Raising a lower bound a few operators at a time: 6 electrons in 4 orbitals of Ni(CO)₂

Ni(CO)₂, bent to 120°. Bond lengths in Å: C4–O5 1.15. We keep 6 electrons in 4 localized RHF/def2-SVP orbitals, and freeze the other 50. Filled in the mean field: 1 = sp(O5), 2 = π(C4–O5), 3 = d(Ni). Empty: 4 = π*(C4–O5).

Let a_p and b_p remove an up and a down electron from orbital p, and E_pq = a_p†a_q + b_p†b_q. Then H = Σ h_pq E_pq + ½ Σ (pq|rs) (E_pq E_rs − δ_qr E_ps) is defined by these rounded integrals, with h_pq = h_qp and (pq|rs) = (qp|rs) = (rs|pq). Any others are set to zero. That can drop small repulsion integrals, apart from their mean field, which we add to h. With that and the rounding, this H is only a model of the active space. Energies are in millihartree.
h11 = −3302, h22 = −2904, h33 = −1780, h44 = −2076, h12 = −3, h23 = −7, h24 = 347, h34 = 83
(11|11) = 890, (11|22) = 638, (11|33) = 177, (11|44) = 422, (22|22) = 658, (22|33) = 215, (22|44) = 483, (33|33) = 655, (33|44) = 346, (44|44) = 524
(12|12) = 69, (14|14) = 34, (23|23) = 6, (24|24) = 119, (34|34) = 63
(11|13) = 2, (11|23) = 19, (11|24) = −182, (11|34) = −53, (22|23) = 6, (22|24) = −118, (22|34) = −63, (33|13) = −4, (33|23) = 17, (33|24) = 51, (33|34) = 123, (44|23) = −13, (44|24) = 26, (44|34) = −41
(12|13) = 7, (12|14) = −45, (13|14) = −6, (23|24) = −20, (23|34) = 13

E₀ is the lowest energy of this finite-basis H for 6 electrons with total spin 0. ⟨H⟩ is linear in the moments γ_pq = ⟨E_pq⟩ and Γ(pq|rs) = ⟨E_pq E_rs⟩ − δ_qr γ_ps, the spin-free one- and two-electron reduced density matrices (RDMs). As H is real, we can take the state to be real, with γ_pq = γ_qp and Γ(pq|rs) = Γ(rs|pq) = Γ(qp|sr). Minimizing ⟨H⟩ over all values of the moments that meet a chosen set of necessary conditions is a semidefinite program, and gives a lower bound (the variational 2-RDM method, or bootstrap).

Our operators are the excitations E_pq, the triplet excitations M_pq = √6 b_p†a_q, the singlet pairs S_pq = b_q a_p + b_p a_q, the triplet pairs T_pq = √6 a_q a_p, the hole pairs S† and T†, and c_p = √2 a_p and c†. The square roots only clear fractions. Averaging a state over all directions of its spin leaves γ and Γ unchanged, so we always do so, for trial states too. Then γ and Γ determine the averages of our operators' products. Normal ordering gives
⟨E_pq†E_rs⟩ = δ_pr γ_qs + Γ(qp|rs)
⟨M_pq†M_rs⟩ = 3δ_pr γ_qs − Γ(qp|rs) − 2Γ(qs|rp)
⟨S_pq†S_rs⟩ = Γ(pr|qs) + Γ(ps|qr)
⟨T_pq†T_rs⟩ = Γ(pr|qs) − Γ(ps|qr)
⟨c_p†c_q⟩ = γ_pq
For holes, replace γ_pq by 2δ_pq − γ_pq, and add 2δ_pq w_rs + 2δ_rs w_pq − δ_ps w_rq − δ_rq w_ps to each Γ(pq|rs), where w = δ − γ.

The N-representability conditions that we impose are:
- Sum rules, two for the number of electrons and one for the total spin: R = Σ γ_pp − 6, R_pq = Σ_r Γ(pq|rr) − 5γ_pq and V_pq = Σ_r Γ(pr|rq) + γ_pq are zero.
- Box bounds: 0 ≤ γ_pp ≤ 2, 0 ≤ Γ(pp|qq) ≤ 4, and any other γ is within ±1 and Γ within ±2.
- ⟨A†A⟩ ≥ 0 for each single operator A above.
- The square O†O has ⟨O†O⟩ ≥ 0 for every real combination O of the operators in a chosen basis, so that their moment matrix ⟨A†B⟩ is positive semidefinite. It has a block for each type of operator, and the constant 1 counts as type E. Complete blocks give the P (S, T), Q (S†, T†) and G (E, M) conditions. With only two holes, Q alone would already be exact.

This H is small enough to diagonalize, so we do that first. To make a trial state, we take the main kets of the exact lowest state, and optimize and round their amplitudes. This trial state, which we don't normalize, gives an upper bound. In its kets, pq creates the singlet pair a_p†b_q† + a_q†b_p†, and pp creates a_p†b_p†.
ψ = 500|11 22 33⟩ − 54|11 33 44⟩ − 33|11 22 44⟩ + 13|11 24 33⟩ − 11|11 22 34⟩ − 7|22 33 44⟩ + 3|11 23 44⟩
Its energy is U ≈ −9816.491, and its correlation energy, counted from its first ket, is 17.5. The orbitals hold 2.00, 1.98, 1.99 and 0.03 electrons. By the gap we mean U minus the lower bound, and by a gain or loss a rise or fall of the lower bound. We also solve with complete blocks beforehand, and use that bound and E₀ to judge our progress and decide when to stop.

We start with an empty basis. The bound is then −13726.

At each step we look for single operators or small groups that would rule out the current minimizer, and shortlist them, mainly by cheap estimates that use ψ. We try each candidate by solving again, and keep the one that raises the bound most per operator. Those that we show or work through are picked afterwards: the winner, and a sample that favours large gains and violations. Choices are made before rounding, and ties or very near ties are broken arbitrarily. Gains, losses and computed bounds follow from the rounded gaps, so a very small gain or loss shows as zero. Moments, matrix entries, weights and other diagnostics are each rounded from unrounded values, so they can disagree in the last digits, or show as zero when small. Numbers are computed in floating point unless they are called proved. Proved bounds are rounded outwards, and the windows between them come from the printed numbers, as do percentages. By the minimizer we mean the optimal moments, taken near their analytic centre if they aren't unique.

In tables, O combines the new operators, and perhaps some already in the basis, so that its square has a negative average at the minimizer.

Steps 1 to 9, showing only what we keep:
step | gap | add | O | ⟨O†O⟩ | in ψ | gain
1 | 3910 | M33, M34 | M33 − M34 | −17 | <0.1 | 837
2 | 3073 | M32 | M32 − M33 | −12 | <0.1 | 472
3 | 2601 | E24, E32, E42, E44 | E44 + 0.9 E24 − 0.9 E32 + 0.8 E42 | −19 | 1.1 | 909
4 | 1692 | E11 | E42 + 0.8 E44 − 0.7 E11 | −3.2 | 3.8 | 466
5 | 1226 | E33 | E24 + 0.8 E33 − 0.5 E11 | −3.1 | 0.44 | 265
6 | 961 | E34 | E24 − 0.9 E34 | −2.6 | 0.03 | 161
7 | 800 | M43 | M32 − 0.8 M43 | −7.2 | 3.8 | 149
8 | 651 | S11†, S22†, S24† | S11† + 0.9 S22† − 0.9 S24† | −19 | <0.1 | 345
9 | 306 | S44† | S11† + 0.8 S44† | −5.2 | 2.4 | 98

The dual solution is a certificate: it writes ⟨H⟩ as the bound plus nonnegative terms, such as weighted squares. A term's slack is its value in ψ, so the slacks add up to the gap and show where the bound, or ψ, falls short. In a tight certificate, an operator's square can therefore have a large weight only if the operator nearly annihilates ψ. A certificate's split into squares isn't unique, so squares that we quote in different places can come from different splits.

Step 10. The gap is 208.0. We try 32 candidates, and show 13.
Slack in each block or other part of the certificate, leaving out any that rounds to zero: box bounds 145, single operators 1, E 45, M 12, S† 5.
Terms with most slack, taking at most one from each block: 24(2 − Γ(22|34)) has 51; the square of E11 − 0.91 E33 − 0.89 E44 − 0.64 E24 + … with weight 94 has 31.
(a) The minimizer has Γ(13|14) = 2 (0.00 in ψ; coefficient −12 in ⟨H⟩, counting every term with this moment), Γ(11|11) = 1.99, Γ(33|44) = 0.83 and Γ(34|43) = −0.06. For O = S34 − 0.7 S11,
⟨O†O⟩ = [Γ(33|44) + Γ(34|43)] + 0.98Γ(11|11) − 2.8Γ(13|14) = 0.77 + 1.95 − 5.60 = −2.88, against 2.0 in ψ.
Adding S11 and S34 would constrain Γ(13|14), whose box-bound term has slack 24. They gain 13.3.
(b) The minimizer has Γ(23|23) = −2 (0.01 in ψ; coefficient 6 in ⟨H⟩), γ22 = 1.72, γ33 = 1.49, Γ(22|33) = 2.69 and Γ(23|32) = −0.93. For O = M23 − 0.9 M32,
⟨O†O⟩ = [3γ33 − 2Γ(22|33) − Γ(23|32)] + 0.81[3γ22 − 2Γ(22|33) − Γ(23|32)] + 5.4Γ(23|23) = 0.02 + 0.58 − 10.80 = −10.20, against 0.2 in ψ.
Adding M23 would constrain Γ(23|23), whose box-bound term has slack 12. It gains 26.0.
(c) The minimizer has Γ(12|13) = −2 (0.00 in ψ; coefficient 14 in ⟨H⟩) and γ11 = 1.99. For O = S11† + 0.9 S23†,
⟨O†O⟩ = [4 − 4γ11 + 2Γ(11|11)] + 0.81[2 − γ22 − γ33 + Γ(22|33) + Γ(23|32)] + 3.6Γ(12|13) = 0.02 + 0.45 − 7.20 = −6.73, against less than 0.01 in ψ.
Adding S23† would constrain Γ(22|34) and Γ(12|13), whose box-bound terms have slack 51 + 28 = 79. It gains 90.7.
Gains from other candidates: the constant → 74.9; E14 → 0.0; E22 → 74.9; E31 → 17.9; M12 → 0.0; M13 → 15.3; M22 → 19.3; M44 → 28.1; S13† → 6.0; S33† → 29.4.
We keep S23†, which puts a singlet pair into π(C4–O5) and d(Ni). Since S23† puts an electron into the nearly full d(Ni), it nearly annihilates ψ, and its square averages to only 0.0001 there. The new certificate has S23† in the square of S24† − 0.33 S23† + 0.17 S44† − 0.16 S11† + …, with weight 65, and its cross terms with S23† supply −43 of the coefficient −126 of Γ(22|34) in ⟨H⟩.

Step 11. The gap is 117.3. We try 31 candidates, and show 10.
Terms with most slack: the square of E33 + 0.83 E32 − 0.8 E11 + 0.76 E34 + … with weight 52 has 25; 12(2 − Γ(13|14)) has 24.
(a) The minimizer has Γ(13|33) = 2 (0.00 in ψ; coefficient −8 in ⟨H⟩), γ33 = 1.66, Γ(11|33) = 3.28, Γ(13|31) = −1.64 and Γ(33|33) = 1.33. For O = M13 + 0.9 M33,
⟨O†O⟩ = [3γ33 − 2Γ(11|33) − Γ(13|31)] + 0.81[3γ33 − 3Γ(33|33)] − 5.4Γ(13|33) = 0.06 + 0.80 − 10.80 = −9.94, against less than 0.1 in ψ.
Adding M13 would constrain Γ(13|33), whose box-bound term has slack 16. It gains 15.2.
(b) The minimizer has Γ(13|41) = 0.93 (0.04 in ψ; coefficient −12 in ⟨H⟩), γ11 = 1.97, γ44 = 0.62, Γ(11|11) = 1.97, Γ(11|34) = 0.01, Γ(33|44) = 0.66 and Γ(34|43) = −0.19. For O = M11 + 0.8 M34,
⟨O†O⟩ = [3γ11 − 3Γ(11|11)] + 0.64[3γ44 − 2Γ(33|44) − Γ(34|43)] − 1.6[Γ(11|34) + 2Γ(13|41)] = 0.00 + 0.47 − 2.99 = −2.52, against 0.02 in ψ.
Adding M11 gains 19.7.
(c) The minimizer has Γ(13|14) = 2 (0.00 in ψ; coefficient −12 in ⟨H⟩). For O = S11† − S34†,
⟨O†O⟩ = [4 − 4γ11 + 2Γ(11|11)] + [2 − γ33 − γ44 + Γ(33|44) + Γ(34|43)] − 4Γ(13|14) = 0.06 + 0.19 − 8.00 = −7.75, against 0.01 in ψ.
Adding S34† would constrain Γ(13|14), whose box-bound term has slack 24. It gains 42.0.
Gains from other candidates: E12 → 3.3; E14 → 0.0; E22 → 38.7; E23 → 28.2; M23 → 18.1; S11 and S34 → 15.7; T23†, T24† and T34† → 43.7.
We keep S34†, which puts a singlet pair into d(Ni) and π*(C4–O5). Since S34† puts an electron into the nearly full d(Ni), it nearly annihilates ψ, and its square averages to only 0.0019 there. The new certificate has S34† in the square of S24† − 0.66 S34† + 0.52 S22† + 0.06 S11† + …, with weight 71, and its cross terms with S34† supply all of the coefficient −12 of Γ(13|14) in ⟨H⟩.

Step 12. The gap is 75.3. We try 29 candidates, and show 11.
Slack by part: box bounds 42, single operators 1, E 16, M 8, S† 8.
Terms with most slack: 8.0(2 − Γ(13|33)) has 16; the square of E24 + 0.95 E44 + 0.95 E33 − 0.92 E11 + … with weight 89 has 14.
(a) The minimizer has Γ(23|23) = −2 (0.01 in ψ; coefficient 6 in ⟨H⟩), γ22 = 1.77, γ33 = 1.72, Γ(22|22) = 1.55 and Γ(33|33) = 1.45. For O = S22† + S33†,
⟨O†O⟩ = [4 − 4γ22 + 2Γ(22|22)] + [4 − 4γ33 + 2Γ(33|33)] + 4Γ(23|23) = 0.02 + 0.02 − 8.00 = −7.96, against 0.12 in ψ.
Adding S33† would constrain Γ(23|23), whose box-bound term has slack 12. It gains 40.6.
(b) The minimizer has γ12 = 1 (0.00 in ψ; coefficient −6 in ⟨H⟩). For A = S12† and B = S22†,
⟨A†A⟩ = 2 − γ11 − γ22 + Γ(11|22) + Γ(12|21) = 0
⟨A†B⟩ = −2γ12 + 2Γ(12|22) = −0.14, ⟨B†B⟩ = 4 − 4γ22 + 2Γ(22|22) = 0.02
So O = A + 0.9B has ⟨O†O⟩ = −0.24, against 0.037 in ψ.
Adding S12† would constrain γ12, whose box-bound term has slack 6. It gains 0.0.
Gains from other candidates: E23 → 18.3; E31 → 19.1; M13 → 15.5; M21 → 0.0; M23 → 14.6; S13 and S33 → 7.0; S13† → 6.0; T12† and T14† → 19.8; T23† and T34† → 19.8.
We keep S33†, which puts a singlet pair into d(Ni). To see why S33† and S44† go together, note that S33†|11 22 44⟩ = S44†|11 22 33⟩. These kets have amplitudes −33 and 500 in ψ, so they cancel in S33† + 0.066 S44†. Its square averages to 0 in ψ, against 0.017 for S33† alone. The new certificate has S33† in the square of S33† + 0.36 S34† + 0.07 S44† + 0.04 S24† + …, with weight 157, and its cross terms with S33† supply 228 of the coefficient 246 of Γ(33|34) in ⟨H⟩.

Step 13. The gap is 34.7. We try 28 candidates, and show 7.
Slack by part: box bounds 30.0, E 4.1, M 0.1, S† 0.5.
(a) The minimizer has Γ(13|33) = 2 (0.00 in ψ; coefficient −8 in ⟨H⟩), γ11 = 2.00, γ13 = 0, γ33 = 1.98, Γ(11|33) = 3.95, Γ(13|31) = −1.97 and Γ(33|33) = 1.97. For O = M31 + M33,
⟨O†O⟩ = [3γ11 − 2Γ(11|33) − Γ(13|31)] + [3γ33 − 3Γ(33|33)] + 2[3γ13 − 3Γ(13|33)] = 0.07 + 0.03 − 12.00 = −11.90, against less than 0.1 in ψ.
Adding M31 would constrain Γ(13|33) and γ12, whose box-bound terms have slack 16.0 + 6.0 = 22.0. It gains 11.8.
(b) The minimizer has Γ(11|13) = −2 (0.00 in ψ; coefficient 4 in ⟨H⟩) and Γ(11|11) = 2.00. For O = E13 + 0.7 E11 − 0.7 E33,
⟨O†O⟩ = [γ33 + Γ(13|31)] + 0.49[γ11 + Γ(11|11)] + 0.49[γ33 + Γ(33|33)] + 1.4[γ13 + Γ(11|13)] − 1.4Γ(13|33) − 0.98Γ(11|33) = 0.01 + 1.96 + 1.94 − 2.80 − 2.80 − 3.87 = −5.56, against 0.01 in ψ.
Adding E13 would constrain Γ(13|33) and Γ(11|13), whose box-bound terms have slack 16.0 + 8.0 = 24.0. It gains 22.2.
Gains from other candidates: M11, M13 and M31 → 24.6; M12 → 0.0; M13 → 16.0; S13† → 20.0; c1† and c2† → 5.9.
We keep E13, which moves an electron from d(Ni) to sp(O5).

Step 14. The gap is 12.46. We try 30 candidates, and show 7.
Slack by part: box bounds 7.4, E 4.4, M 0.1, S† 0.6.
The minimizer has γ12 = 1 (0.00 in ψ; coefficient −6 in ⟨H⟩), γ11 = 2.00 and γ22 = 1.96. For O = c1† + c2†,
⟨O†O⟩ = [2 − γ11] + [2 − γ22] − 2γ12 = 0.00 + 0.04 − 2.00 = −1.96, against 0.02 in ψ.
Adding c1† and c2† would constrain γ12, whose box-bound term has slack 6.0. They gain 5.94.
Other candidates:
add | O | ⟨O†O⟩ | in ψ | gain
1 | E13 + 0.4 E11 − 0.9 | −0.57 | 0.011 | 4.36
E12 | E12 − E44 | −3.0 | 0.07 | 4.44
E22 | E13 − 0.8 E22 + 0.5 E11 | −2.7 | 0.37 | 4.36
M11 | M11 − 0.9 M34 | −0.25 | 0.021 | 0.61
M12 | M12 + M32 | −7.8 | 0.03 | 0.66
S13† | S11† + S13† | −2.6 | <0.01 | 1.72
We keep E12, which moves an electron from π(C4–O5) to sp(O5).

Step 15. The gap is 8.02. We try 29 candidates.
Terms with most slack: the square of E24 + 0.5 E44 − 0.39 E11 + 0.36 E33 + … with weight 248 has 3.0; 1.0(2 − Γ(12|22)) has 2.0; 0.67(2 − Γ(13|22)) has 1.3.
As a check, we then solve for each operator not yet in block E, with these gains: the constant → 6.03; E14 → 3.75; E21 → 2.03; E22 → 6.03; E23 → 0.75; E31 → 1.48; E41 → 0.00; E43 → 0.99.
And for each not yet in block M: M11 → 0.06; M12 → 1.38; M13 → 0.44; M14 → 0.36; M21 → 0.04; M22 → 0.01; M23 → 0.04; M24 → 0.05; M31 → 1.72; M41 → 0.00; M42 → 0.12; M44 → 0.03.
And for each not yet in block S†: S12† → 3.44; S13† → 2.07; S14† → 1.91.
The best of these is also the best of our candidates. We keep the constant.

If a square averages to −v at the minimizer, forcing it up to zero should raise the bound by about kv²/2, where k is its stiffness. A new operator often gains more than that, since it allows other squares too. One extra solve gives the stiffness of every square: 1/k = gᵀ(∇²Φ)⁻¹g, where g is the gradient of that average with respect to the independent moments, and Φ = −μ Σ log det is the interior-point solver's barrier, summed over the blocks and scalar inequalities, at the central path's point with μ = gap/200. These estimates can be a poor guide, so we leave them out at steps where box bounds account for much of the gap, and out of a step's table, or its set of worked examples, if that has an estimate far above the gap.

Step 16. The gap is 1.987. We try 28 candidates, and show 8.
Slack by part: E 1.34, M 0.13, S† 0.52.
The minimizer has Γ(13|33) = 0.112 (0.00 in ψ; coefficient −8 in ⟨H⟩), γ11 = 2.00, γ13 = 0.056, γ33 = 1.985, Γ(11|33) = 3.96, Γ(13|31) = −1.98 and Γ(33|33) = 1.982. For O = M33 + 0.9 M31,
⟨O†O⟩ = [3γ33 − 3Γ(33|33)] + 0.81[3γ11 − 2Γ(11|33) − Γ(13|31)] + 1.8[3γ13 − 3Γ(13|33)] = 0.01 + 0.05 − 0.30 = −0.24, against 0.026 in ψ.
Adding M31 would give the enlarged matrix the lowest eigenvalue −0.15, whose eigenvector's square has stiffness 0.19, which suggests a gain of 0.002. It gains 0.560.
Other candidates:
add | lowest eigenvector of the enlarged matrix | eigenvalue −v | eigenvector's square in ψ | k | kv²/2 | gain
E14 | 0.7 E14 + 0.6 E34 + 0.3 E24 − 0.07 E13 + … | −0.24 | 0.004 | 0.049 | 0.001 | 1.387
M11 | 0.7 M11 + 0.7 M34 + 0.06 M32 − 0.04 M43 + … | −0.046 | 0.0003 | 120 | 0.13 | 0.222
M13 | 0.7 M33 + 0.7 M13 + … | −0.33 | 0.001 | 1.0 | 0.054 | 0.619
M21 | 0.8 M33 − 0.6 M21 + 0.05 M32 − 0.03 M43 + … | −0.077 | 0.025 | 0.0028 | <0.001 | 0.000
S14, S34 | 0.7 S34 + 0.7 S14 | −0.18 | 0.030 | 58 | 0.94 | 0.475
S14† | 0.7 S14† + 0.6 S34† + 0.4 S24† + … | −0.32 | <0.001 | 0.039 | 0.002 | 0.627
T12†, T23† | 0.7 T12† − 0.7 T23† | −0.057 | 0 | 630 | 1.0 | 0.498
We keep E14, which moves an electron from π*(C4–O5) to sp(O5).

Step 17. The gap is 0.600. We try 25 candidates, and show 9.
(a) The minimizer has Γ(13|32) = −0.16 (0.00 in ψ; coefficient 0 in ⟨H⟩), γ11 = 2.00, γ33 = 1.99, Γ(11|22) = 3.95, Γ(12|21) = −1.97, Γ(12|33) = 0.08 and Γ(33|33) = 1.99. For O = M33 − 0.9 M21,
⟨O†O⟩ = [3γ33 − 3Γ(33|33)] + 0.81[3γ11 − 2Γ(11|22) − Γ(12|21)] + 1.8[Γ(12|33) + 2Γ(13|32)] = 0.00 + 0.06 − 0.43 = −0.37, against 0.062 in ψ.
Adding M21 would give eigenvalue −0.20 and stiffness 0.62, so we expect 0.012. It gains 0.170.
(b) The minimizer has γ12 = 0.04 (0.00 in ψ; coefficient −6 in ⟨H⟩). For A = S14† and B = S24†,
⟨A†A⟩ = 2 − γ11 − γ44 + Γ(11|44) + Γ(14|41) = 0
⟨A†B⟩ = −γ12 + Γ(12|44) + Γ(14|42) = −0.037, ⟨B†B⟩ = 2 − γ22 − γ44 + Γ(22|44) + Γ(24|42) = 0.00
So O = A + 0.9B has ⟨O†O⟩ = −0.067, against 0.0022 in ψ.
Adding S14† would give eigenvalue −0.041 and stiffness 420, so we expect 0.35. It gains 0.170.
Gains from other candidates: E21 → 0.238; E23 → 0.188; M12 → 0.174; S12† → 0.178; S13† → 0.210; T13† and T34† → 0.028; T14† and T24† → 0.183.
We keep E21, which moves an electron from sp(O5) to π(C4–O5).

Step 18. The gap is 0.362. We try 26 candidates, and show 10.
Terms with most slack: the square of E24 − 0.77 E11 + 0.11 E42 + 1.28 + … with weight 234 has 0.17; the square of S11† + 0.33 S23† − 0.1 S24† + 0.04 S22† + … with weight 177 has 0.10.
add | eigenvector | −v | in ψ | k | kv²/2 | gain
E31 | 0.7 E31 + 0.5 E32 + 0.4 E24 − 0.3 E34 + … | −0.014 | 0.0067 | 32 | 0.003 | 0.037
E41 | 0.8 E14 + 0.4 E24 + 0.2 E21 + 0.03 E41 + … | −0.0016 | 0.0021 | 6.5 | <0.001 | 0.066
E43 | 0.8 E34 + 0.4 E14 + 0.3 E24 + 0.06 E43 + … | −0.0036 | 0.0019 | 0.49 | <0.001 | 0.054
M11 | 0.7 M11 + 0.7 M34 − 0.04 M43 − 0.03 M32 + … | −0.0041 | 0.00008 | 6100 | 0.051 | 0.038
M12 | 0.7 M33 − 0.7 M12 + 0.08 M32 + … | −0.032 | 0.0006 | 0.45 | <0.001 | 0.013
M44 | 0.8 M34 − 0.6 M44 − 0.07 M43 + 0.06 M33 | −0.0044 | 0.00058 | 3000 | 0.029 | 0.038
S13† | 0.7 S13† + 0.5 S23† − 0.3 S34† + 0.2 S22† + … | −0.024 | <0.0001 | 0.010 | <0.001 | 0.050
S14† | 0.7 S14† + 0.5 S34† + 0.4 S24† + 0.3 S33† + … | −0.0083 | 0.00006 | 360 | 0.012 | 0.014
T12†, T14† | 0.7 T12† − 0.7 T14† | −0.00092 | 0 | 150000 | 0.063 | 0.100
T23†, T34† | 0.7 T23† − 0.7 T34† | −0.00092 | 0 | 150000 | 0.063 | 0.100
We keep E41, which moves an electron from sp(O5) to π*(C4–O5). Note that E14|22 33 44⟩ = E41|11 22 33⟩. These kets have amplitudes −7 and 500 in ψ, so they cancel in E14 + 0.014 E41. Its square averages to 0.0000004 in ψ, against 0.00038 for E14 alone. The new certificate has E41 in the square of E14 − 0.43 E12 + 0.024 E41 − 0.1 + …, with weight 193, and its cross terms with E41 supply 9.3 of the coefficient 34 of Γ(14|14) in ⟨H⟩.

Step 19. The gap is 0.296. We try 26 candidates, and show 9.
(a) The minimizer has Γ(13|44) = −0.004 (0.000 in ψ; coefficient 0 in ⟨H⟩) and Γ(14|43) = −0.0023 (0.0000 in ψ; coefficient 0 in ⟨H⟩). For A = S14† and B = S34†,
⟨A†A⟩ = 2 − γ11 − γ44 + Γ(11|44) + Γ(14|41) = 0
⟨A†B⟩ = −γ13 + Γ(13|44) + Γ(14|43) = −0.0057, ⟨B†B⟩ = 2 − γ33 − γ44 + Γ(33|44) + Γ(34|43) = 0.002
So O = A + 0.8B has ⟨O†O⟩ = −0.0078, against 0.0012 in ψ.
Adding S14† would give eigenvalue −0.0075 and stiffness 520, so we expect 0.015. It gains 0.021.
(b) The minimizer has Γ(11|24) = 0.095 (0.092 in ψ; coefficient −364 in ⟨H⟩) and γ44 = 0.0355 (0.0343 in ψ). For A = T12† and B = T14†,
⟨A†A⟩ = 6 − 3γ11 − 3γ22 + Γ(11|22) − Γ(12|21) = 0
⟨A†B⟩ = −3γ24 + Γ(11|24) − Γ(12|41) = 0.0012, ⟨B†B⟩ = 6 − 3γ11 − 3γ44 + Γ(11|44) − Γ(14|41) = 0
So O = A − B has ⟨O†O⟩ = −0.0024, against 0 in ψ.
Adding T12† and T14† would give eigenvalue −0.0012 and stiffness 130000, so we expect 0.094. They gain 0.183.
Gains from other candidates: E43 → 0.055; M13 → 0.022; M14 → 0.016; M24 → 0.001; M42 → 0.004; S13† → 0.053; T23† and T34† → 0.183.
We keep T12† and T14†.

With 26 operators added, the bound is −9816.604 and the gap is 0.113. We stop here, because little is left to gain in this way.

To judge what completing one block would gain, we can add up kv²/2 over the negative eigenvectors that it would have at the last minimizer:
block | lowest eigenvalue | Σ kv²/2 | gain
E | −0.081 | 0.011 | 0.101
M | −0.14 | 0.011 | 0.111
S | −0.010 | 0.001 | 0.002
S† | −0.085 | 0.005 | 0.109
T | 0.026 | 0 | 0.000
T† | −0.10 | 0.006 | 0.086
Completing every block, which gives all of P, Q and G, would leave a gap of 0.002. Adding the T1 and T2 conditions as well, ⟨O†O + OO†⟩ ≥ 0 for every cubic O, would leave 0.002.

To see which of the first 18 choices still matter, we take each out of the final basis in turn:
operators | gain when added | loss if removed now
M33, M34 | 837 | 0.018
M32 | 472 | 0.012
E24, E32, E42, E44 | 909 | 44.5
E11 | 466 | 2.300
E33 | 265 | 0.670
E34 | 161 | 0.439
M43 | 149 | 0.018
S11†, S22†, S24† | 345 | 34.2
S44† | 98 | 17.49
S23† | 90.7 | 0.885
S34† | 42.0 | 1.160
S33† | 40.6 | 15.89
E13 | 22.2 | 24.78
E12 | 4.44 | 2.173
1 | 6.03 | 1.441
E14 | 1.387 | 1.066
E21 | 0.238 | 0.233
E41 | 0.066 | 0.149

For a proof in whole numbers, we take the conditions that we chose, and leave out operators or split blocks wherever that loses little. We then search for whole numbers near their sum-of-squares certificate for 100⟨H⟩, by lattice reduction and simulated annealing, having found nothing good enough for 40⟨H⟩. Each Gram matrix Z below is given by its lower triangle. It is positive semidefinite, since in Gaussian elimination every pivot is positive, and so Σ Z_AB ⟨A†B⟩ ≥ 0.

E12: 37263
E14: −21521 14612
1: 620 42 11470
E24: 0 0 5899 6781
E11: −306 −14 −6196 −3533 3452
E13: −997 −392 −200 0 350 2171
E21: −5380 3089 −614 0 306 192 841
E34: 0 150 1257 989 −724 0 0 284
E32: 150 0 −831 −628 491 0 0 −117 121
E33: 0 0 334 415 −276 −250 0 77 −61 99
E42: 0 0 636 726 −380 0 0 106 −68 44 78
E44: −17 0 124 233 −88 0 17 38 −23 20 25 17
E41: −487 312 −28 0 14 4 72 0 0 0 0 0 7
Pivots: 37263, 2183, 11386, 3725, 73, 829, 20, 47, 35, 0.04, 0.20, 2.5, 0.006

M33: 8444
M34: 152 1369
M32: 827 −116 100
M43: −205 −94 −12 11
Pivots: 8444, 1366, 6.5, 0.003

S22†: 25071
S33†: 150 23816
S24†: −7231 632 22578
S11†: 4415 0 −3551 17659
S23†: −1253 568 −1724 254 14585
S34†: −686 8424 −2686 −302 1524 4469
S44†: 2612 1434 −160 694 −53 323 378
Pivots: 25071, 23815, 20473, 16628, 14289, 909, 0.05

T12†: 224387
T14†: −17172 199281
Pivots: 224387, 197967

Single squares, with |O|² = O†O: 22054|S12†|² + 193764|T24†|²
Sum rules: 521700 R − 85752 R11 − 96889 R22 + 2818 R23 + 5770 R24 + 104004 R33 − 9152 R34 − 71153 R44 + 91482 V11 − 300 V13 + 79647 V22 + 3394 V23 − 446 V24 − 93653 V33 − 416 V34 + 96580 V44
Subtract the averages of all these from 100⟨H⟩. For example, these coefficients of 100⟨H⟩ split as follows:
γ24: 69400 = −30156 (E) − 696 (M) + 26516 (S†) + 103032 (T†) − 29296 (sum rules)
Γ(11|24): −36400 = −7826 (E) − 34344 (T†) + 5770 (sum rules)
Γ(11|34): −10600 = −1448 (E) − 9152 (sum rules)
Γ(12|21): 6900 = 38104 (E) + 22054 (single squares) − 224387 (T†) + 171129 (sum rules)
Γ(22|24): −23600 = −28924 (S†) + 5324 (sum rules)
Γ(22|34): −12600 = −3448 (S†) − 9152 (sum rules)
Γ(23|32): 600 = 121 (E) − 100 (M) + 14585 (S†) − 14006 (sum rules)
Γ(24|24): 11900 = 1452 (E) + 10448 (S†)
Γ(24|33): 10200 = 918 (E) + 464 (M) + 3048 (S†) + 5770 (sum rules)
Γ(33|34): 24600 = 154 (E) + 318 (M) + 33696 (S†) − 9568 (sum rules)
The remainder is −980930 − 356γ11 − 12γ33, which by the box bounds is at least −981666.
So E₀ ≥ −981666/100. The computed bound was −9816.604, so this shorter proof gives up 0.056.

With the trial state, we have proved −9816.660 ≤ E₀ ≤ −9816.490, a window of 0.170, or 1.0% of ψ's correlation energy. Our earlier diagonalization gave E₀ ≈ −9816.493, so the lower bound is off by 0.167 and the upper by 0.003.